Choosing operators to bound an ionization energy: 6 electrons in 6 orbitals of maleimide with its N–H10 bond stretched to 1.75 Å

Maleimide (C₄H₃NO₂, SMILES O=C1C=CC(=O)N1, with its heavy atoms numbered from the left), with its N–H10 bond stretched from 1.01 to 1.75 Å. Bond lengths in Å: O1–C2 1.20; C2–N 1.38. We keep 6 electrons in 6 localized RHF/6-31G orbitals, and freeze the other 44. Filled in the mean field: 1 = σ(C2–N), 2 = σ(N–H10), 3 = π(O1–C2). Empty: 4 = σ*(N–H10), 5 = π*(O1–C2), 6 = σ*(C2–N).

Let a_p and b_p remove an up and a down electron from orbital p, and E_pq = a_p†a_q + b_p†b_q. Then H = Σ h_pq E_pq + ½ Σ (pq|rs) (E_pq E_rs − δ_qr E_ps) is defined by these rounded integrals, with h_pq = h_qp and (pq|rs) = (qp|rs) = (rs|pq). Any others are set to zero. That can drop small repulsion integrals. With that and the rounding, this H is only a model of the active space. Energies are in millihartree.
h11 = −3252, h22 = −2571, h33 = −2234, h44 = −1919, h55 = −2037, h66 = −2105, h12 = −274, h14 = 73, h16 = 106, h24 = −406, h26 = 97, h35 = 123, h46 = 33
(11|11) = 764, (11|22) = 436, (11|33) = 339, (11|44) = 368, (11|55) = 450, (11|66) = 686, (22|22) = 603, (22|33) = 220, (22|44) = 521, (22|55) = 273, (22|66) = 416, (33|33) = 586, (33|44) = 197, (33|55) = 500, (33|66) = 380, (44|44) = 566, (44|55) = 237, (44|66) = 348, (55|55) = 534, (55|66) = 485, (66|66) = 676
(12|12) = 24, (13|13) = 7, (14|14) = 25, (15|15) = 20, (16|16) = 165, (24|24) = 160, (25|25) = 7, (26|26) = 21, (35|35) = 145, (36|36) = 10, (45|45) = 3, (46|46) = 16, (56|56) = 31
(11|12) = 51, (11|14) = −51, (11|16) = −43, (11|24) = 126, (11|26) = −44, (11|35) = −89, (11|46) = 9, (22|12) = 18, (22|14) = 15, (22|16) = −103, (22|24) = 104, (22|26) = −2, (22|35) = −30, (22|46) = 10, (33|12) = 15, (33|14) = −13, (33|16) = 66, (33|24) = 28, (33|26) = −12, (33|35) = 102, (33|46) = −11, (44|12) = −3, (44|14) = 27, (44|16) = −79, (44|24) = −15, (44|35) = −22, (44|46) = 10, (55|12) = 18, (55|14) = −25, (55|16) = 78, (55|24) = 55, (55|26) = −19, (55|35) = −15, (55|46) = −8, (66|12) = 40, (66|14) = −45, (66|16) = −7, (66|24) = 124, (66|26) = −35, (66|35) = −83, (66|46) = 7
(12|14) = 6, (12|16) = −17, (12|24) = 28, (12|26) = −19, (12|46) = −10, (13|15) = −11, (13|25) = 2, (13|36) = 8, (13|56) = −14, (14|16) = 2, (14|24) = −24, (14|26) = −6, (14|35) = 10, (14|46) = −13, (15|36) = −12, (15|56) = 19, (16|24) = −52, (16|26) = 4, (16|35) = −26, (16|46) = −20, (24|26) = −8, (24|35) = −14, (24|46) = 10, (25|36) = 2, (25|45) = 4, (25|56) = −4, (26|35) = 6, (26|46) = 12, (36|56) = −15, (45|56) = −3

Let E₁ be the lowest energy of this finite-basis H for 6 electrons with total spin 0 (sector 1), and E₂ that for 5 electrons with total spin 1/2 (sector 2), in the same orbitals. To bound E₂ − E₁ we need both energies from both sides. ⟨H⟩ is linear in the moments γ_pq = ⟨E_pq⟩ and Γ(pq|rs) = ⟨E_pq E_rs⟩ − δ_qr γ_ps, the spin-free one- and two-electron reduced density matrices (RDMs). As H is real, we can take the state to be real, with γ_pq = γ_qp and Γ(pq|rs) = Γ(rs|pq) = Γ(qp|sr). Minimizing ⟨H⟩ over all values of the moments that meet a chosen set of necessary conditions is a semidefinite program, and gives a lower bound (the variational 2-RDM method, or bootstrap).

Our operators are the excitations E_pq, the triplet excitations M_pq = √6 b_p†a_q, the singlet pairs S_pq = b_q a_p + b_p a_q, the triplet pairs T_pq = √6 a_q a_p, the hole pairs S† and T†, and c_p = √2 a_p and c†. The square roots only clear fractions. Averaging a state over all directions of its spin leaves γ and Γ unchanged, so we always do so, for trial states too. Then γ and Γ determine the averages of our operators' products. Normal ordering gives
⟨E_pq†E_rs⟩ = δ_pr γ_qs + Γ(qp|rs)
⟨M_pq†M_rs⟩ = 3δ_pr γ_qs − Γ(qp|rs) − 2Γ(qs|rp)
⟨S_pq†S_rs⟩ = Γ(pr|qs) + Γ(ps|qr)
⟨T_pq†T_rs⟩ = Γ(pr|qs) − Γ(ps|qr)
For holes, add 2δ_pq w_rs + 2δ_rs w_pq − δ_ps w_rq − δ_rq w_ps to each Γ(pq|rs), where w = δ − γ.

The N-representability conditions that we impose are:
- Sum rules, two for the number of electrons and one for the total spin: in sector 1, Σ γ_pp = 6, Σ_r Γ(pq|rr) = 5γ_pq and Σ_r Γ(pr|rq) = −γ_pq, and in sector 2, Σ γ_pp = 5, Σ_r Γ(pq|rr) = 4γ_pq and Σ Γ(pq|qp) = −4.
- Box bounds: 0 ≤ γ_pp ≤ 2, 0 ≤ Γ(pp|qq) ≤ 4, and any other γ is within ±1 and Γ within ±2.
- ⟨A†A⟩ ≥ 0 for each single operator A above.
- The square O†O has ⟨O†O⟩ ≥ 0 for every real combination O of the operators in a chosen basis, so that their moment matrix ⟨A†B⟩ is positive semidefinite. It has a block for each type of operator, and the constant 1 counts as type E. Complete blocks give the P (S, T), Q (S†, T†) and G (E, M) conditions.

This H is small enough to diagonalize, so we do that first. To make a trial state for each sector, we take the main kets of its exact lowest state, and optimize and round their amplitudes. Each trial state, which we don't normalize, gives an upper bound. In its kets, pq creates the singlet pair a_p†b_q† + a_q†b_p†, pp creates a_p†b_p†, and a lone p creates a_p†.
ψ₁ = 500|11 22 33⟩ − 97|11 33 44⟩ − 78|11 22 55⟩ − 35|22 33 66⟩ − 25|12 33 44⟩ − 22|11 24 33⟩ − 16|11 22 35⟩ + 16|11 44 55⟩ + 11|16 24 33⟩ − 10|22 33 44⟩ + 7|14 22 33⟩ + 7|33 44 66⟩ + 6|11 24 35⟩ + 6|11 24 55⟩ − 6|13 22 56⟩ + 6|22 55 66⟩ + 4|11 35 44⟩ + 4|12 44 55⟩ − 4|14 22 35⟩ − 4|22 33 55⟩ + 3|11 26 33⟩ + 3|11 33 46⟩ − 3|11 33 66⟩ − 2|11 26 35⟩ + 2|12 35 44⟩ − 2|14 22 55⟩ + 2|14 26 33⟩ + 2|16 22 35⟩ − |16 24 55⟩
Its energy is U₁ ≈ −10317.605, and its correlation energy, counted from its first ket, is 75. The orbitals hold 1.98, 1.92, 1.95, 0.09, 0.05 and 0.01 electrons.

ψ₂ = 200|11 22 3⟩ + 41|11 22 5⟩ − 32|11 44 3⟩ − 14|22 66 3⟩ + 12|16 22 3⟩ − 7|12 44 3⟩ + 6|11 24 3⟩ − 6|11 44 5⟩ − 5|11 26 3⟩ − 4|14 22 3⟩ + 4|16 22 5⟩ + 4|16 24 3⟩ + 3|11 24 5⟩ − 3|22 44 3⟩ − 3|22 55 3⟩ − 3|22 66 5⟩ + 3|44 66 3⟩ − 2|11 26 5⟩ + 2|11 46 3⟩ − 2|11 66 3⟩ − 2|14 22 5⟩ − 2|22 33 5⟩ − |12 44 5⟩ + |16 24 5⟩
Its energy is U₂ ≈ −9782.903, and its correlation energy, counted from the determinant of its most occupied natural orbitals, is 44. The orbitals hold 1.98, 1.94, 0.96, 0.06, 0.04 and 0.02 electrons. We also solve each sector with complete blocks beforehand, and use those bounds and the exact energies to decide when to stop.

Each sector's gap is its U minus its lower bound, a gain is a rise of that bound, and the window on E₂ − E₁ is the sum of the two gaps. We use one basis for both sectors. We start from 61 operators, and add 10 by a quick search in sector 1 that, after each solve, takes the candidate with the highest estimated gain per operator. That gives this basis:
Complete blocks: c, c†
Block E: 1, E11, E12, E14, E16, E22, E24, E26, E33, E35, E42, E44, E46, E53, E55, E61, E66
Block M: M11, M12, M16, M21, M22, M24, M26, M33, M35, M42, M44, M46, M53, M55, M61, M66
Block S: S11, S14, S16, S22, S24, S33, S35, S44, S46, S55, S66
Block S†: S11†, S16†, S22†, S24†, S33†, S35†, S44†, S55†, S66†
Block T: T16, T24, T35
Block T†: T16†, T24†, T35†
The bounds are then −10369.6 and −9840.8.

At each step we look for single operators or groups of up to three that would rule out either sector's minimizer, and shortlist them by cheap estimates that use the trial states. We try each candidate by solving both sectors again, and keep the one that narrows the window most per operator. Those that we show or work through are picked afterwards: the winner, the best for each sector alone, and a sample that favours the better ones. We give each with the lowest eigenvalue that its block would have at each sector's minimizer. It can gain only where that is negative. Choices are made before rounding, and ties or very near ties are broken arbitrarily. Gains, losses and computed bounds follow from the rounded gaps, so a very small gain or loss shows as zero. Moments, matrix entries, weights and other diagnostics are each rounded from unrounded values, so they can disagree in the last digits, or show as zero when small. Numbers are computed in floating point unless they are called proved. Proved bounds are rounded outwards, and their differences come from the printed numbers. By the minimizer we mean the optimal moments, taken near their analytic centre if they aren't unique.

The dual solution is a certificate: it writes ⟨H⟩ as the bound plus nonnegative terms, such as weighted squares. A term's slack is its value in ψ, so the slacks add up to the gap and show where the bound, or ψ, falls short. In a tight certificate, an operator's square can therefore have a large weight only if the operator nearly annihilates ψ. A certificate's split into squares isn't unique, so squares that we quote in different places can come from different splits.

Step 1. The gaps are 52.0 and 57.9. We try 21 candidates, and show 7.
Sector 1. Slack in each block or other part of the certificate, leaving out any that rounds to zero: box bounds 32, E 10, M 6, S 2, S† 2.
Sector 1. Terms with most slack, taking at most one from each block: 8.0(2 − Γ(25|65)) has 16; 4.0(2 + Γ(13|25)) has 8; 4.0(2 + Γ(25|63)) has 8.
Sector 2. Slack by part: box bounds 32, E 14, M 6, S 4, S† 2.
Sector 2. The off-diagonal moments that lower the minimizer's energy most, relative to ψ₂, are γ12 = 0.09 (0.02 in ψ₂; coefficient −548 in ⟨H⟩, counting every term with this moment), Γ(25|65) = 2 (0.00 in ψ₂; coefficient −8 in ⟨H⟩), γ14 = −0.12 (−0.04 in ψ₂; coefficient 146 in ⟨H⟩) and γ35 = 0.15 (0.20 in ψ₂; coefficient 246 in ⟨H⟩).
The minimizer in sector 1 has Γ(13|25) = −2 (0.00 in ψ₁; coefficient 4 in ⟨H⟩). For A = T12† and B = T35†,
⟨A†A⟩ = 6 − 3γ11 − 3γ22 + Γ(11|22) − Γ(12|21) = 0.03
⟨A†B⟩ = Γ(13|25) − Γ(15|23) = −2, ⟨B†B⟩ = 6 − 3γ33 − 3γ55 + Γ(33|55) − Γ(35|53) = 0.01
So O = A + B has ⟨O†O⟩ = −4.0, against less than 0.01 in ψ₁.
add | eigenvalue in sector 1 | in sector 2 | gain in sector 1 | in sector 2
E21 | −0.065 | −0.15 | 5.4 | 8.8
E25, E31, E56 | −2.8 | −2.6 | 24.5 | 23.3
M62 | −0.053 | −0.037 | 1.2 | 0.8
S26 | −4.4 | −4.4 | 16.3 | 16.3
S12† | −2.0 | −1.6 | 3.1 | 1.8
T12† | −2.0 | −1.1 | 0.3 | 0.3
T26† | −1.9 | −0.81 | 0.9 | 0.5
We keep S26, which takes a singlet pair from σ(N–H10) and σ*(C2–N). Since S26 takes an electron from the nearly empty σ*(C2–N), it nearly annihilates ψ₁, and its square averages to only 0.011 there. The new certificate in sector 1 has S26 in the square of S16 − 0.66 S24 − 0.61 S26 + 0.08 S55 + …, with weight 42, and its cross terms with S26 supply all of the coefficient −8 of Γ(25|65) in ⟨H⟩.

Step 2. The gaps are 35.7 and 41.6. We try 22 candidates, and show 6.
Sector 1. Slack by part: box bounds 16.0, E 10.1, M 5.6, S 2.1, S† 1.7, T 0.2.
Sector 1. Terms with most slack: 4.0(2 + Γ(13|25)) has 8; 4.0(2 − Γ(23|65)) has 8; the square of E14 + 0.76 E16 + 0.6 E33 − 1.68 + … with weight 106 has 5.
Sector 1. Off the diagonal, the energy is lowered most by γ12 = 0.038 (0.022 in ψ₁; coefficient −548 in ⟨H⟩), γ14 = −0.04 (0.02 in ψ₁; coefficient 146 in ⟨H⟩) and Γ(13|25) = −2 (0.00 in ψ₁; coefficient 4 in ⟨H⟩).
The minimizer in sector 1 has Γ(23|65) = 2 (0.00 in ψ₁; coefficient 0 in ⟨H⟩) and Γ(25|63) = −1.99 (0.00 in ψ₁; coefficient 4 in ⟨H⟩). For A = T26† and B = T35†,
⟨A†A⟩ = 6 − 3γ22 − 3γ66 + Γ(22|66) − Γ(26|62) = 0.25
⟨A†B⟩ = Γ(23|65) − Γ(25|63) = 3.99, ⟨B†B⟩ = 6 − 3γ33 − 3γ55 + Γ(33|55) − Γ(35|53) = 0.01
So O = A − B has ⟨O†O⟩ = −7.7, against 0.25 in ψ₁.
add | eigenvalue 1 | eigenvalue 2 | gain 1 | gain 2
E21 | −0.066 | −0.15 | 5.2 | 8.5
E32, E65 | −2.0 | −1.6 | 7.9 | 7.0
S12 | −1.3 | −1.4 | 4.9 | 9.1
S14† | −0.40 | −0.045 | 0.4 | 0.3
T12† | −2.0 | −1.1 | 0.3 | 0.2
T26† | −3.9 | −2.6 | 9.0 | 8.2
We keep T26†, which puts a triplet pair into σ(N–H10) and σ*(C2–N). The operator T26† + 3.3 T16† puts an electron into the combination of orbitals φ2 + 3.3φ1 (where φ_p is orbital p), which already holds 1.99 electrons. So its square averages to only 0.027 in ψ₁, against 0.25 for T26† alone. The new certificate in sector 1 has T26† in the square of T16† + 0.47 T26† − 0.39 T24† − 0.04 T35†, with weight 58, and its cross terms with T26† supply 2.0 of the coefficient 4 of Γ(25|63) in ⟨H⟩.

Step 3. The gaps are 26.65 and 33.4. We try 21 candidates, and show 7.
Sector 1. Off the diagonal, the energy is lowered most by γ14 = −0.05 (0.02 in ψ₁; coefficient 146 in ⟨H⟩), Γ(13|25) = −2 (0.00 in ψ₁; coefficient 4 in ⟨H⟩), γ12 = 0.036 (0.022 in ψ₁; coefficient −548 in ⟨H⟩) and Γ(14|24) = 0.24 (0.10 in ψ₁; coefficient −48 in ⟨H⟩).
The minimizer in sector 2 has Γ(13|25) = −2 (0.00 in ψ₂; coefficient 4 in ⟨H⟩), Γ(11|22) = 3.56, Γ(12|21) = −1.75, Γ(15|23) = 0, Γ(33|55) = 0.00 and Γ(35|53) = 0.00. For O = S35 + 0.6 S12,
⟨O†O⟩ = [Γ(33|55) + Γ(35|53)] + 0.36[Γ(11|22) + Γ(12|21)] + 1.2[Γ(13|25) + Γ(15|23)] = 0.00 + 0.65 − 2.40 = −1.75, against 0.69 in ψ₂.
add | eigenvalue 1 | eigenvalue 2 | gain 1 | gain 2
E41 | −0.039 | −0.049 | 5.15 | 6.2
M14 | −0.22 | −0.23 | 3.81 | 5.4
M15, M32 | −3.9 | −2.8 | 3.81 | 3.0
M41 | −0.11 | −0.16 | 3.17 | 4.8
S12 | −1.3 | −1.4 | 5.11 | 10.0
T12 | −0.64 | −0.68 | 0.18 | 0.3
T26 | −0.0031 | −0.26 | 0.06 | 0.7
We keep S12, which takes a singlet pair from σ(C2–N) and σ(N–H10).

Step 4. The gaps are 21.54 and 23.42. We try 22 candidates, and show 8.
Sector 2. Terms with most slack: 4.0(2 + Γ(13|25)) has 8; the square of E44 + 0.92 E33 + 0.84 E22 − 2.94 + … with weight 146 has 2.7.
Sector 2. Off the diagonal, the energy is lowered most by γ12 = 0.06 (0.02 in ψ₂; coefficient −548 in ⟨H⟩), Γ(13|25) = −2 (0.00 in ψ₂; coefficient 4 in ⟨H⟩), γ35 = 0.167 (0.198 in ψ₂; coefficient 246 in ⟨H⟩) and γ26 = −0.09 (−0.05 in ψ₂; coefficient 194 in ⟨H⟩).
The minimizer in sector 1 has Γ(13|25) = −2 (0.00 in ψ₁; coefficient 4 in ⟨H⟩), γ11 = 1.97, γ55 = 0.06, Γ(13|31) = −1.94 and Γ(25|52) = −0.04. For O = E25 + E31,
⟨O†O⟩ = [γ55 + Γ(25|52)] + [γ11 + Γ(13|31)] + 2Γ(13|25) = 0.02 + 0.03 − 4.00 = −3.95, against 0.05 in ψ₁.
add | eigenvalue 1 | eigenvalue 2 | gain 1 | gain 2
E25, E31 | −2.0 | −1.6 | 7.88 | 7.40
E64 | −0.015 | −0.018 | 0.66 | 1.13
M62 | −0.027 | −0.022 | 0.57 | 0.50
S14† | −0.29 | −0.022 | 0.25 | 0.15
S46† | −0.0032 | −0.011 | 0.08 | 0.45
T12 | −2.1 | −2.1 | 7.81 | 8.64
T14 | −0.0016 | −0.036 | 0.06 | 1.39
T12† | −4.0 | −2.8 | 8.81 | 8.27
We keep T12†, which puts a triplet pair into σ(C2–N) and σ(N–H10). Since T12† puts an electron into the nearly full σ(C2–N), it nearly annihilates ψ₁, and its square averages to only 0.0029 there. The new certificate in sector 1 has T12† in the square of T16† − 0.94 T24† + 0.42 T26† − 0.31 T12† − 0.09 T35†, with weight 36, and its cross terms with T12† supply 2.0 of the coefficient 4 of Γ(13|25) in ⟨H⟩.

Step 5. The gaps are 12.73 and 15.15. We try 24 candidates, and show 8.
The minimizer in sector 1 has Γ(23|56) = −0.030 (−0.001 in ψ₁; coefficient 0 in ⟨H⟩) and Γ(12|55) = 0.036 (0.002 in ψ₁; coefficient 36 in ⟨H⟩). For A = S36, B = S25 and C = S15,
⟨A†A⟩ = Γ(33|66) + Γ(36|63) = 0.010
⟨A†B⟩ = Γ(23|56) + Γ(26|53) = −0.023, ⟨B†B⟩ = Γ(22|55) + Γ(25|52) = 0.02
⟨A†C⟩ = Γ(13|56) + Γ(16|53) = 0.027, ⟨B†C⟩ = Γ(12|55) + Γ(15|52) = 0.019, ⟨C†C⟩ = Γ(11|55) + Γ(15|51) = 0.03
So O = A + 0.8B − 0.7C has ⟨O†O⟩ = −0.058, against 0.062 in ψ₁.
add | eigenvalue 1 | eigenvalue 2 | gain 1 | gain 2
E13, E25, E63 | 0 | −0.044 | 0.00 | 0.12
E21 | −0.031 | −0.068 | 1.41 | 4.28
E41 | −0.021 | −0.015 | 1.96 | 1.66
E62 | −0.0058 | −0.011 | 0.56 | 0.28
S15, S25, S36 | −0.026 | −0.014 | 0.47 | 0.03
S12† | −0.47 | −0.12 | 0.62 | 0.58
S14† | −0.18 | −0.036 | 0.26 | 0.43
T12 | −0.0027 | −0.028 | 0.16 | 1.04
We keep E21, which moves an electron from σ(C2–N) to σ(N–H10).

Step 6. The gaps are 11.32 and 10.87. We try 23 candidates, and show 8.
Sector 1. Slack by part: single operators 0.2, E 5.2, M 2.7, S 2.0, S† 0.7, T 0.2, T† 0.3.
The minimizer in sector 2 has Γ(35|46) = 0.04 (0.00 in ψ₂; coefficient 0 in ⟨H⟩). For A = E35, B = E64 and C = E11,
⟨A†A⟩ = γ55 + Γ(35|53) = 0.047
⟨A†B⟩ = Γ(35|46) = 0.036, ⟨B†B⟩ = γ44 + Γ(46|64) = 0.053
⟨A†C⟩ = Γ(11|35) = 0.359, ⟨B†C⟩ = Γ(11|46) = −0.03, ⟨C†C⟩ = γ11 + Γ(11|11) = 3.90
So O = A − 0.6B − 0.1C has ⟨O†O⟩ = −0.014, against 0.023 in ψ₂.
add | eigenvalue 1 | eigenvalue 2 | gain 1 | gain 2
E41 | −0.020 | −0.013 | 2.60 | 1.52
E64 | −0.013 | −0.032 | 1.12 | 1.52
M14 | −0.047 | −0.018 | 0.25 | 0.25
M41 | −0.020 | −0.038 | 0.17 | 0.18
M62 | −0.032 | −0.028 | 0.89 | 0.32
S14† | −0.033 | −0.011 | 0.04 | 0.14
T14 | −0.0017 | −0.024 | 0.06 | 0.85
T26 | −0.00067 | −0.24 | 0.04 | 0.52
We keep E41, which moves an electron from σ(C2–N) to σ*(N–H10).

Step 7. The gaps are 8.72 and 9.35. We try 24 candidates, and show 6.
Sector 1. Terms with most slack: the square of E33 + 0.94 E44 + 0.79 E55 − 3.33 + … with weight 162 has 1.4; the square of M16 + 0.31 M11 − 0.26 M26 − 0.14 M12 + … with weight 85 has 1.3; the square of S16 − 0.65 S66 − 0.32 S26 − 0.3 S24 + … with weight 59 has 0.7.
Sector 2. Slack by part: E 3.7, M 2.2, S 1.6, S† 0.7, T 0.3, T† 0.9.
The minimizer in sector 1 has Γ(13|23) = 0.50 (0.00 in ψ₁; coefficient 0 in ⟨H⟩), γ11 = 1.98, γ22 = 1.91, γ33 = 1.94, Γ(11|22) = 3.79, Γ(12|21) = −1.89 and Γ(33|33) = 1.94. For O = S12† − S33†,
⟨O†O⟩ = [2 − γ11 − γ22 + Γ(11|22) + Γ(12|21)] + [4 − 4γ33 + 2Γ(33|33)] − 4Γ(13|23) = 0.01 + 0.12 − 2.00 = −1.87, against 0.11 in ψ₁.
add | eigenvalue 1 | eigenvalue 2 | gain 1 | gain 2
E23, E56 | 0 | −0.13 | 0.00 | 0.25
E32, E56 | −0.022 | 0 | 0.21 | 0.00
E64 | −0.011 | −0.013 | 1.27 | 1.28
M14 | −0.027 | −0.014 | 0.04 | 0.11
S12† | −1.0 | −0.045 | 0.55 | 0.34
S14† | −0.24 | −0.0065 | 0.13 | 0.04
We keep E64, which moves an electron from σ*(N–H10) to σ*(C2–N). The new certificate in sector 2 has E64 in the square of E44 + 0.97 E22 − 0.28 E64 − 2.61 + …, with weight 164.

Step 8. The gaps are 7.45 and 8.07. We try 23 candidates, and show 6.
Sector 1. Slack by part: E 3.2, M 2.3, S 1.4, S† 0.6.
Sector 2. Terms with most slack: the square of M16 + 0.29 M44 + 0.22 M11 + 0.19 M66 + … with weight 83 has 1.1; the square of E44 + 0.94 E22 + 0.85 E33 − 2.74 + … with weight 186 has 1.0; the square of T16† + 0.52 T26† − 0.52 T12† − 0.08 T35† + … with weight 23 has 0.9.
The minimizer in sector 2 has Γ(11|22) = 3.77 (3.85 in ψ₂) and Γ(12|21) = −1.88 (−1.92 in ψ₂; coefficient 24 in ⟨H⟩). For A = T12†, B = T35† and C = T46†,
⟨A†A⟩ = 6 − 3γ11 − 3γ22 + Γ(11|22) − Γ(12|21) = 0.0025
⟨A†B⟩ = Γ(13|25) − Γ(15|23) = −0.060, ⟨B†B⟩ = 6 − 3γ33 − 3γ55 + Γ(33|55) − Γ(35|53) = 2.90
⟨A†C⟩ = Γ(14|26) − Γ(16|24) = −0.135, ⟨B†C⟩ = Γ(34|56) − Γ(36|54) = 0, ⟨C†C⟩ = 6 − 3γ44 − 3γ66 + Γ(44|66) − Γ(46|64) = 5.76
So O = A + 0.02B + 0.02C has ⟨O†O⟩ = −0.0018, against 0.0024 in ψ₂.
add | eigenvalue 1 | eigenvalue 2 | gain 1 | gain 2
E32, E56 | −0.022 | 0 | 0.27 | 0.00
E62 | −0.0079 | −0.0044 | 0.68 | 0.15
M62 | −0.025 | −0.012 | 0.69 | 0.21
S12† | −0.47 | −0.026 | 0.53 | 0.32
T26 | −0.0018 | −0.38 | 0.02 | 0.68
T46† | −0.00063 | −0.0041 | 0.01 | 0.00
We keep M62, which moves an electron from σ(N–H10) to σ*(C2–N) and flips its spin.

Step 9. The gaps are 6.76 and 7.86. We try 22 candidates, and show 8.
The minimizer in sector 2 has Γ(23|65) = 0.21 (0.00 in ψ₂; coefficient 0 in ⟨H⟩), Γ(25|63) = −0.21 (0.00 in ψ₂; coefficient 4 in ⟨H⟩), Γ(22|66) = 0.03, Γ(26|62) = −0.01, Γ(33|55) = 0.00 and Γ(35|53) = 0.00. For O = T26 − T35,
⟨O†O⟩ = [Γ(22|66) − Γ(26|62)] + [Γ(33|55) − Γ(35|53)] − 2[Γ(23|65) − Γ(25|63)] = 0.04 + 0.00 − 0.84 = −0.80, against 0.053 in ψ₂.
add | eigenvalue 1 | eigenvalue 2 | gain 1 | gain 2
E13, E23, E56 | 0 | −0.23 | 0.00 | 0.63
E13, E65 | −0.013 | −0.00055 | 0.10 | 0.00
E62 | −0.0058 | −0.0046 | 0.42 | 0.13
S26† | −0.062 | −0.0053 | 0.07 | 0.04
S46† | −0.0022 | −0.0011 | 0.03 | 0.02
T14 | −0.000025 | −0.013 | 0.00 | 0.40
T15, T25, T36 | −0.036 | 0 | 0.13 | 0.00
T26 | −0.0010 | −0.39 | 0.02 | 0.75
We keep T26, which takes a triplet pair from σ(N–H10) and σ*(C2–N).

Step 10. The gaps are 6.74 and 7.11. We try 21 candidates, and show 10.
The minimizer in sector 2 has Γ(24|42) = 0.005 (0.000 in ψ₂; coefficient 160 in ⟨H⟩), Γ(22|44) = 0.006 (0.011 in ψ₂), Γ(12|44) = 0.0269 (0.0240 in ψ₂; coefficient −6 in ⟨H⟩), Γ(11|44) = 0.11, Γ(14|41) = −0.05 and Γ(14|42) = −0.017. For O = T24 − 0.3 T14,
⟨O†O⟩ = [Γ(22|44) − Γ(24|42)] + 0.09[Γ(11|44) − Γ(14|41)] − 0.6[Γ(12|44) − Γ(14|42)] = 0.0010 + 0.0144 − 0.0263 = −0.0109, against 0.0022 in ψ₂.
add | eigenvalue 1 | eigenvalue 2 | gain 1 | gain 2
E62 | −0.0055 | −0.0053 | 0.41 | 0.12
M13, M32 | −1.0 | 0 | 0.03 | 0.00
M15, M23 | 0 | −0.049 | 0.00 | 0.12
M64 | −0.0031 | −0.14 | 0.05 | 0.29
S12† | −0.67 | −0.012 | 0.24 | 0.34
S14† | −0.13 | −0.0025 | 0.07 | 0.02
S26† | −0.061 | −0.0038 | 0.08 | 0.03
S46† | −0.0018 | −0.0015 | 0.03 | 0.04
T14 | −0.00014 | −0.014 | 0.00 | 0.61
T46† | −0.00043 | −0.0027 | 0.01 | 0.00
We keep T14, which takes a triplet pair from σ(C2–N) and σ*(N–H10).

Step 11. The gaps are 6.74 and 6.50. We try 20 candidates, and show 9.
The minimizer in sector 1 has Γ(26|35) = −0.09 (−0.01 in ψ₁; coefficient 12 in ⟨H⟩). For A = E26, B = E35, C = E53 and D = E62,
⟨A†A⟩ = γ66 + Γ(26|62) = 0.00519
⟨A†B⟩ = Γ(26|53) = 0.01371, ⟨B†B⟩ = γ55 + Γ(35|53) = 0.0596
⟨A†C⟩ = Γ(26|35) = −0.0869, ⟨B†C⟩ = Γ(35|35) = −0.3110, ⟨C†C⟩ = γ33 + Γ(35|53) = 1.945
⟨A†D⟩ = Γ(26|26) = −0.0504, ⟨B†D⟩ = Γ(26|35) = −0.087, ⟨C†D⟩ = Γ(26|53) = 0.014, ⟨D†D⟩ = γ22 + Γ(26|62) = 1.90
So O = A + 0.3B + 0.1C + 0.04D has ⟨O†O⟩ = −0.00078, against 0.0075 in ψ₁.
add | eigenvalue 1 | eigenvalue 2 | gain 1 | gain 2
E13, E65 | −0.013 | −0.0015 | 0.11 | 0.00
E31, E56 | −0.015 | 0 | 0.18 | 0.00
E62 | −0.0055 | −0.0073 | 0.41 | 0.24
M14 | −0.041 | −0.0092 | 0.04 | 0.03
M41 | −0.0060 | −0.016 | 0.10 | 0.05
M64 | −0.0032 | −0.13 | 0.06 | 0.33
S34, S36, S56 | 0 | −0.11 | 0.00 | 0.23
S12† | −0.67 | −0.049 | 0.24 | 0.30
T12 | −0.00038 | −0.011 | 0.01 | 0.39
We keep E62, which moves an electron from σ(N–H10) to σ*(C2–N).

Step 12. The gaps are 6.33 and 6.26. We try 19 candidates, and show 9.
Sector 1. Terms with most slack: the square of E33 + 0.8 E55 + 0.8 E44 − 3.09 + … with weight 203 has 1.2; the square of M16 + 0.34 M44 + 0.31 M22 + 0.3 M33 + … with weight 124 has 0.8; the square of S11† + 0.64 S22† + 0.46 S24† + 0.14 S44† + … with weight 41 has 0.5.
The minimizer in sector 2 has Γ(34|63) = −0.10 (0.00 in ψ₂; coefficient 0 in ⟨H⟩), Γ(33|44) = 0.03, Γ(33|46) = 0.00, Γ(33|66) = 0.02, Γ(34|43) = −0.01 and Γ(36|63) = −0.02. For O = S36 + 0.9 S34,
⟨O†O⟩ = [Γ(33|66) + Γ(36|63)] + 0.81[Γ(33|44) + Γ(34|43)] + 1.8[Γ(33|46) + Γ(34|63)] = 0.000 + 0.016 − 0.180 = −0.164, against 0.027 in ψ₂.
add | eigenvalue 1 | eigenvalue 2 | gain 1 | gain 2
E13, E23 | 0 | −0.076 | 0.00 | 0.06
M14 | −0.044 | −0.010 | 0.10 | 0.03
M15, M32 | −0.056 | 0 | 0.03 | 0.00
S34, S36 | 0 | −0.088 | 0.00 | 0.05
S12† | −0.54 | −0.023 | 0.25 | 0.26
S14† | −0.17 | −0.0047 | 0.10 | 0.09
T12 | −0.00015 | −0.010 | 0.00 | 0.38
T34, T36, T56 | 0 | −0.089 | 0.00 | 0.10
T14† | −0.0012 | −0.0041 | 0.01 | 0.07
We keep S12†, which puts a singlet pair into σ(C2–N) and σ(N–H10). The new certificate in sector 2 has S12† in the square of S11† + 0.4 S12† + 0.08 S66† − 0.05 S22† + …, with weight 65, and its cross terms with S12† supply −98 of the coefficient −548 of γ12 in ⟨H⟩.

Step 13. The gaps are 6.08 and 6.00. We try 18 candidates, and show 6.
Sector 2. Slack by part: E 2.4, M 1.6, S 0.8, S† 0.6, T 0.4, T† 0.2.
Sector 2. Terms with most slack: the square of M16 − 0.12 M11 − 0.09 M26 − 0.09 M66 + … with weight 97 has 0.9; the square of E44 + 0.98 E22 + 0.81 E33 − 2.78 + … with weight 216 has 0.8; the square of S35 − 0.73 S55 − 0.44 S16 + 0.24 S24 + … with weight 67 has 0.39.
The minimizer in sector 2 has Γ(36|45) = 0.06 (0.00 in ψ₂; coefficient 0 in ⟨H⟩). For A = M35, B = M64 and C = M33,
⟨A†A⟩ = 3γ55 − 2Γ(33|55) − Γ(35|53) = 0.13
⟨A†B⟩ = −Γ(35|46) − 2Γ(36|45) = −0.12, ⟨B†B⟩ = 3γ44 − 2Γ(44|66) − Γ(46|64) = 0.17
⟨A†C⟩ = 3γ35 − 3Γ(33|35) = 0.56, ⟨B†C⟩ = −Γ(33|46) − 2Γ(34|63) = 0.12, ⟨C†C⟩ = 3γ33 − 3Γ(33|33) = 2.85
So O = A + 0.6B − 0.2C has ⟨O†O⟩ = −0.092, against 0.064 in ψ₂.
add | eigenvalue 1 | eigenvalue 2 | gain 1 | gain 2
E31, E56, E65 | −0.019 | 0 | 0.41 | 0.00
M64 | −0.0083 | −0.10 | 0.07 | 0.26
S14† | −0.17 | −0.0050 | 0.11 | 0.07
S46† | −0.0044 | −0.00079 | 0.06 | 0.02
T12 | −0.000077 | −0.012 | 0.01 | 0.41
T46† | −0.000094 | −0.0022 | 0.01 | 0.00
We keep T12, which takes a triplet pair from σ(C2–N) and σ(N–H10).

Step 14. The gaps are 6.07 and 5.59. We try 17 candidates, and show 7.
The minimizer in sector 1 has Γ(13|43) = −0.089 (0.00 in ψ₁; coefficient 0 in ⟨H⟩), γ11 = 1.98, γ33 = 1.943, γ44 = 0.09, Γ(11|44) = 0.17, Γ(14|41) = −0.08 and Γ(33|33) = 1.94. For O = S14† + 0.8 S33†,
⟨O†O⟩ = [2 − γ11 − γ44 + Γ(11|44) + Γ(14|41)] + 0.64[4 − 4γ33 + 2Γ(33|33)] + 3.2Γ(13|43) = 0.02 + 0.07 − 0.28 = −0.19, against 0.073 in ψ₁.
add | eigenvalue 1 | eigenvalue 2 | gain 1 | gain 2
E13, E31, E56 | −0.019 | 0 | 0.39 | 0.00
E31, E56, E65 | −0.019 | 0 | 0.41 | 0.00
E34, E36, E54 | −0.00078 | −0.066 | 0.00 | 0.07
M64 | −0.0082 | −0.10 | 0.06 | 0.24
S14† | −0.17 | −0.0038 | 0.10 | 0.12
T14† | −0.0014 | −0.0029 | 0.01 | 0.04
T46† | −0.000079 | −0.0023 | 0.00 | 0.03
We keep M64, which moves an electron from σ*(N–H10) to σ*(C2–N) and flips its spin.

Step 15. The gaps are 6.01 and 5.35. We try 16 candidates, and show 5.
The minimizer in sector 1 has Γ(13|43) = −0.080 (0.00 in ψ₁; coefficient 0 in ⟨H⟩), γ11 = 1.98, γ33 = 1.943, γ44 = 0.09, Γ(11|44) = 0.17, Γ(14|41) = −0.08 and Γ(33|33) = 1.94. For O = S14† + 0.7 S33†,
⟨O†O⟩ = [2 − γ11 − γ44 + Γ(11|44) + Γ(14|41)] + 0.49[4 − 4γ33 + 2Γ(33|33)] + 2.8Γ(13|43) = 0.020 + 0.053 − 0.224 = −0.151, against 0.059 in ψ₁.
add | eigenvalue 1 | eigenvalue 2 | gain 1 | gain 2
E13, E23 | 0 | −0.030 | 0.00 | 0.01
E31, E56 | −0.015 | 0 | 0.22 | 0.00
S14† | −0.15 | −0.0075 | 0.08 | 0.08
S26† | −0.027 | −0.0041 | 0.07 | 0.02
T14† | −0.0013 | −0.0015 | 0.01 | 0.02
We keep S14†, which puts a singlet pair into σ(C2–N) and σ*(N–H10).

Step 16. The gaps are 5.93 and 5.27. We try 15 candidates, and show 7.
The minimizer in sector 1 has Γ(13|56) = 0.033 (0.011 in ψ₁; coefficient −28 in ⟨H⟩) and Γ(23|32) = −1.91 (−1.87 in ψ₁; coefficient 0 in ⟨H⟩). For A = E56, B = E31 and C = E32,
⟨A†A⟩ = γ66 + Γ(56|65) = 0.006
⟨A†B⟩ = Γ(13|56) = 0.033, ⟨B†B⟩ = γ11 + Γ(13|31) = 0.04
⟨A†C⟩ = Γ(23|56) = −0.010, ⟨B†C⟩ = γ12 + Γ(13|32) = 0.015, ⟨C†C⟩ = γ22 + Γ(23|32) = 0.01
So O = A − 0.7B + 0.7C has ⟨O†O⟩ = −0.044, against 0.044 in ψ₁.
add | eigenvalue 1 | eigenvalue 2 | gain 1 | gain 2
E13, E31, E56 | −0.018 | 0 | 0.33 | 0.00
E31, E32, E56 | −0.023 | 0 | 0.46 | 0.00
E31, E56, E65 | −0.018 | 0 | 0.34 | 0.00
S26† | −0.032 | −0.0044 | 0.09 | 0.03
S46† | −0.0051 | −0.0016 | 0.10 | 0.04
T23, T25 | 0 | −0.010 | 0.00 | 0.01
T46 | −0.00023 | −0.000069 | 0.01 | 0.01
We keep E31, E32 and E56. The new certificate in sector 1 has E31 in the square of E56 − 0.53 E31 + 0.24 E32, with weight 47.

Step 17. The gaps are 5.47 and 5.27. We try 24 candidates, and show 6.
The minimizer in sector 1 has Γ(13|56) = 0.027 (0.011 in ψ₁; coefficient −28 in ⟨H⟩) and Γ(56|56) = 0.015 (0.001 in ψ₁; coefficient 31 in ⟨H⟩). For A = E56, B = E31 and C = E65,
⟨A†A⟩ = γ66 + Γ(56|65) = 0.0151
⟨A†B⟩ = Γ(13|56) = 0.0271, ⟨B†B⟩ = γ11 + Γ(13|31) = 0.053
⟨A†C⟩ = Γ(56|56) = 0.0152, ⟨B†C⟩ = Γ(13|65) = 0.001, ⟨C†C⟩ = γ55 + Γ(56|65) = 0.057
So O = A − 0.5B − 0.2C has ⟨O†O⟩ = −0.0024, against 0.016 in ψ₁.
add | eigenvalue 1 | eigenvalue 2 | gain 1 | gain 2
E23 | −0.00020 | 0 | 0.00 | 0.00
E65 | −0.0030 | 0 | 0.15 | 0.00
M23, M36 | −0.083 | 0 | 0.02 | 0.00
M41 | −0.0068 | −0.011 | 0.03 | 0.02
S13, S56 | −0.0074 | −0.0032 | 0.25 | 0.01
S46† | −0.0067 | −0.0016 | 0.09 | 0.04
We keep E65, which moves an electron from π*(O1–C2) to σ*(C2–N).

Step 18. The gaps are 5.32 and 5.27. We try 23 candidates, and show 11.
Sector 1. Off the diagonal, the energy is lowered most by Γ(16|33) = −0.024 (−0.008 in ψ₁; coefficient 132 in ⟨H⟩), γ16 = −0.014 (−0.005 in ψ₁; coefficient 212 in ⟨H⟩) and Γ(33|35) = −0.073 (−0.065 in ψ₁; coefficient 204 in ⟨H⟩).
The minimizer in sector 1 has Γ(46|55) = −0.021 (0.000 in ψ₁; coefficient −16 in ⟨H⟩), Γ(45|56) = 0.011 (0.000 in ψ₁; coefficient −6 in ⟨H⟩), Γ(44|55) = 0.08, Γ(45|54) = −0.04, Γ(55|66) = 0.000 and Γ(56|65) = 0.000. For O = T56 − 0.2 T45,
⟨O†O⟩ = [Γ(55|66) − Γ(56|65)] + 0.04[Γ(44|55) − Γ(45|54)] − 0.4[Γ(45|56) − Γ(46|55)] = 0.0000 + 0.0048 − 0.0128 = −0.0080, against 0.0012 in ψ₁.
add | eigenvalue 1 | eigenvalue 2 | gain 1 | gain 2
E13 | −0.0064 | −0.0016 | 0.29 | 0.01
E15 | −0.0013 | 0 | 0.07 | 0.00
E51 | −0.00086 | 0 | 0.05 | 0.00
E52 | −0.00021 | 0 | 0.01 | 0.00
M14 | −0.041 | −0.010 | 0.09 | 0.03
M23, M36 | −0.13 | 0 | 0.03 | 0.00
M41 | −0.0069 | −0.011 | 0.03 | 0.02
S26† | −0.10 | −0.0044 | 0.11 | 0.03
S46† | −0.0061 | −0.0016 | 0.07 | 0.04
T45, T56 | −0.0078 | 0 | 0.06 | 0.00
T46† | −0.00019 | −0.0021 | 0.00 | 0.03
We keep E13, which moves an electron from π(O1–C2) to σ(C2–N). The new certificate in sector 1 has E13 in the square of E56 + 0.64 E13 − 0.54 E31 − 0.38 E65 + …, with weight 33, and its cross terms with E13 supply −16 of the coefficient −28 of Γ(13|56) in ⟨H⟩.

Step 19. The gaps are 5.03 and 5.26. We try 22 candidates, and show 6.
Sector 1. Slack by part: E 3.0, M 1.0, S 0.5, S† 0.4, T 0.1.
The minimizer in sector 2 has Γ(11|22) = 3.80 (3.85 in ψ₂) and Γ(12|21) = −1.892 (−1.919 in ψ₂; coefficient 24 in ⟨H⟩). For A = T12† and B = T46†,
⟨A†A⟩ = 6 − 3γ11 − 3γ22 + Γ(11|22) − Γ(12|21) = 0.0009
⟨A†B⟩ = Γ(14|26) − Γ(16|24) = −0.109, ⟨B†B⟩ = 6 − 3γ44 − 3γ66 + Γ(44|66) − Γ(46|64) = 5.75
So O = A + 0.02B has ⟨O†O⟩ = −0.0012, against 0.0012 in ψ₂.
add | eigenvalue 1 | eigenvalue 2 | gain 1 | gain 2
E23 | −0.0027 | −0.024 | 0.07 | 0.01
E23, E36 | −0.057 | −0.024 | 0.15 | 0.04
S25, S34, S36 | 0 | −0.025 | 0.00 | 0.05
S26† | −0.11 | −0.0045 | 0.11 | 0.02
S46† | −0.0058 | −0.0016 | 0.09 | 0.03
T46† | −0.00015 | −0.0021 | 0.01 | 0.02
We keep S26†, which puts a singlet pair into σ(N–H10) and σ*(C2–N). The new certificate in sector 1 has S26† in the square of S11† + 0.57 S22† − 0.52 S16† − 0.22 S26† + …, with weight 35, and its cross terms with S26† supply −30 of the coefficient −34 of Γ(12|16) in ⟨H⟩.

With 21 operators added, the gaps are 4.92 and 5.24. We stop here to keep the program small. Complete blocks would leave 4.17 and 4.13.

The sum-of-squares certificate for the conditions that we chose, rounded to rational numbers and verified in exact arithmetic, proves E₁ ≥ −10322.53. These are some of its main squares:
weight | operator | slack
535 | E16 − 0.24 E22 − 0.2 E44 + 0.43 + … | 0.29
386 | E33 + 0.9 E55 + 0.54 E44 − 2.87 + … | 0.52
214 | E44 + 0.96 E22 − 0.33 E21 − 2.13 + … | 0.38
167 | E24 + 0.2 E42 + 0.19 E46 − 0.29 + … | 0.37
The sum E22 + E44 counts the electrons in σ(N–H10) and σ*(N–H10) together, and that number fluctuates much less than its parts: its variance is 0.0072 in ψ₁, against 0.15 for E22 alone.

The sum-of-squares certificate for the conditions that we chose, rounded to rational numbers and verified in exact arithmetic, proves E₂ ≥ −9788.15. These are some of its main squares:
weight | operator | slack
518 | E16 − 0.25 E22 − 0.2 E44 + 0.52 + … | 0.5
223 | E44 + 0.96 E22 + 0.85 E33 − 2.78 + … | 0.9
80 | S33† + 0.39 S35† + 0.04 S55† + … | 0.2
67 | S44 − 0.58 S24 − 0.2 S16 + 0.2 S22 + … | 0.1
The sum E22 + E44 counts the electrons in σ(N–H10) and σ*(N–H10) together, and that number fluctuates much less than its parts: its variance is 0.0059 in ψ₂, against 0.10 for E22 alone.

With the trial states, we have proved −10322.53 ≤ E₁ ≤ −10317.60 and −9788.15 ≤ E₂ ≤ −9782.90, and so 529.45 ≤ E₂ − E₁ ≤ 539.63. In particular, sector 1 is the lower. This holds for this rounded H, and is not a bound for the real molecule. Our earlier diagonalization gave E₂ − E₁ ≈ 534.66.